Building a superpotential for an ion with a frozen exponential core, one function at a time

In the continuum in three dimensions, H = −½∇² + V(r) in atomic units, with V(r) = −2/r − 2(1/r + 6)e^(−12r). Bound the lowest level E with ℓ = 2 and with ℓ = 4 by factorizing H. Errors are relative to the binding energy.

Bounds are rounded outwards (lower ones down, upper ones up). Errors come from the printed numbers, unless stated otherwise.

For ℓ = 2 and any φ(r), let A = d/dr − 3/r + φ. On reduced radial functions H = ½A†A + L, where L = V + ½(φ′ + 6φ/r − φ²), so E ≥ inf L (Barta), as A†A ≥ 0. If the solution of Au = 0 has a finite norm and energy, it gives the upper bound ⟨L⟩. Maximizing inf L is a convex problem. Of 27 candidate terms, each step adds the one that does best and can be rounded and proved in interval arithmetic, with near ties going to the shorter formula. A few of the others, picked by rank, are compared with it, using unrounded and uncertified optima. The tables give each step's bounds, L at a few radii, and the time to round and prove the lower bound. Errors are measured from the middle of the node count's interval.

1. Alone, 1/√r leaves an error of 19%. Using 1/(2 + r) instead would make it 1.3 times as large, and using e^(−0.1r) instead would make it 1.4 times as large. With φ = 1.4/√r, L = 3.85/r^(3/2) − 2.98/r − 2e^(−12r)/r − 12e^(−12r) ≥ −0.265, tightest at r ≈ 3.8. Here u = r³ exp(−2.8√r).
2. Adding r e^(−0.1r) removes 94% of the error. That gain would be 98% as large with 1/(1 + r), 98% with r/√(4 + r²) and under 1% with 1/r. With φ = 0.77/√r + 0.1085r e^(−0.1r), L = 2.1175/r^(3/2) − 2.29645/r + 0.37975e^(−0.1r) − 0.083545√r e^(−0.1r) − 0.005425r e^(−0.1r) − 0.005886125r²e^(−0.2r) − 2e^(−12r)/r − 12e^(−12r) ≥ −0.225, tightest at r ≈ 3.0 and 7.2. Here u = r³ exp(−1.54√r + 10.85e^(−0.1r) + 1.085r e^(−0.1r)).
3. Adding r/√(1 + r²) removes 85% of the error. That gain would be 93% as large with a constant, 67% with e^(−r) and under 1% with 1/r. With φ = 0.354/√r + 0.04r e^(−0.1r) + 0.3937r/√(1 + r²), φ′ = −0.177/r^(3/2) + 0.004(10 − r)e^(−0.1r) + 0.3937/(1 + r²)^(3/2) and L ≥ −0.22264, tightest at r ≈ 2.9 and 6.1.
4. Adding 1/r removes 67% of the error. That gain would be 98% as large with r e^(−0.01r²). With φ = −0.1/√r + 0.013r e^(−0.1r) + 0.61836r/√(1 + r²) + 0.3288/r, φ′ = 0.05/r^(3/2) + 0.0013(10 − r)e^(−0.1r) + 0.61836/(1 + r²)^(3/2) − 0.3288/r² and L ≥ −0.22236, tightest at r ≈ 3.5 and 7.4.
5. Adding a constant removes 80% of the error. That gain would be 86% as large with 1/(2 + r). With φ = −0.03/√r + 0.0021r e^(−0.1r) + 0.134r/√(1 + r²) + 0.0752/r + 0.52734, φ′ = 0.015/r^(3/2) + 0.00021(10 − r)e^(−0.1r) + 0.134/(1 + r²)^(3/2) − 0.0752/r² and L ≥ −0.222251, tightest at r ≈ 3.7 and 7.9.

A validated node count gives −0.222223878 < E < −0.222223877.
step | lower | error | upper | error | L(2) | L(3.3) | L(5) | L(7.3) | L(10) | time
1 | −0.265 | 19% | −0.205 | 7.8% | −0.129 | −0.261 | −0.252 | −0.213 | −0.176 | 10 ms
2 | −0.225 | 1.2% | −0.22199 | 0.11% | −0.2101 | −0.2248 | −0.2235 | −0.2249 | −0.2198 | 50 ms
3 | −0.22264 | 0.19% | −0.222210 | 0.0062% | −0.22174 | −0.22258 | −0.22252 | −0.22238 | −0.21915 | 90 ms
4 | −0.22236 | 0.061% | −0.22222319 | 0.00031% | −0.22142 | −0.22234 | −0.22227 | −0.22235 | −0.22193 | 0.1 s
5 | −0.222251 | 0.012% | −0.222223865 | 5.6×10⁻⁶% | −0.221997 | −0.222243 | −0.222236 | −0.222248 | −0.222210 | 0.2 s

Refitting without one term multiplies the final unrounded error by 1.7 (1/√r), 13 (r e^(−0.1r)), 10 (r/√(1 + r²)), 15 (1/r) and 5.0 (a constant). At step 4 the dual optimum (uncertified), the lowest-energy distribution that these terms can't rule out, puts probabilities 0.010, 0.561 and 0.429 at r ≈ 1.14, 3.57 and 7.63. Its ⟨r⟩ ≈ 5.29 and ⟨V⟩ ≈ −0.444 compare with the true 5.25 and −0.444.

For ℓ = 4, L = V + ½(φ′ + 10φ/r − φ²).

1. Alone, 1/√r leaves an error of 11%. Using 1/(10 + r) instead would make it 1.1 times as large, and using e^(−0.05r) instead would make it 1.3 times as large. With φ = 1.4/√r, L = 6.65/r^(3/2) − 2.98/r − 2e^(−12r)/r − 12e^(−12r) ≥ −0.0887, tightest at r ≈ 11. Here u = r⁵ exp(−2.8√r).
2. Adding r/√(100 + r²) removes 97% of the error. That gain would be 98% as large with a constant. With φ = 0.64/√r + 0.2797r/√(100 + r²), L = 3.04/r^(3/2) − 2.2048/r + 1.53835/√(100 + r²) − 0.179008√r/√(100 + r²) − 0.039116045r²/(100 + r²) − 0.13985r²/(100 + r²)^(3/2) − 2e^(−12r)/r − 12e^(−12r) ≥ −0.08026, tightest at r ≈ 7.2 and 14. Here u = r⁵ exp(−1.28√r − 0.2797√(100 + r²)).
3. Adding a constant removes 87% of the error. That gain would be 80% as large with r e^(−0.0025r²). With φ = 0.084/√r + 0.037r/√(100 + r²) + 0.3473, L = 0.399/r^(3/2) − 0.267028/r − 0.0291732/√r − 0.060308645 + 0.2035/√(100 + r²) − 0.003108√r/√(100 + r²) − 0.0128501r/√(100 + r²) − 0.0006845r²/(100 + r²) − 0.0185r²/(100 + r²)^(3/2) − 2e^(−12r)/r − 12e^(−12r) ≥ −0.080033, tightest at r ≈ 7.0 and 14.

A validated node count gives −0.080000001 < E < −0.079999999.
step | lower | error | upper | error | L(5) | L(9.5) | L(13) | L(18) | L(30) | time
1 | −0.0887 | 11% | −0.0761 | 4.9% | −0.0012 | −0.0866 | −0.0874 | −0.0785 | −0.0589 | 10 ms
2 | −0.08026 | 0.33% | −0.0799922 | 0.0098% | −0.07759 | −0.08010 | −0.08023 | −0.07994 | −0.07654 | 50 ms
3 | −0.080033 | 0.041% | −0.07999989 | 0.00014% | −0.079708 | −0.080008 | −0.080028 | −0.079995 | −0.079544 | 90 ms

At step 2 the dual optimum (uncertified), the lowest-energy distribution that these terms can't rule out, puts probabilities 0.15 and 0.85 at r ≈ 6.91 and 14.6. Its ⟨r⟩ ≈ 13.4 and ⟨V⟩ ≈ −0.160 compare with the true 13.7 and −0.160.

These factorizations alone put the excitation energy between 0.142190 and 0.142252.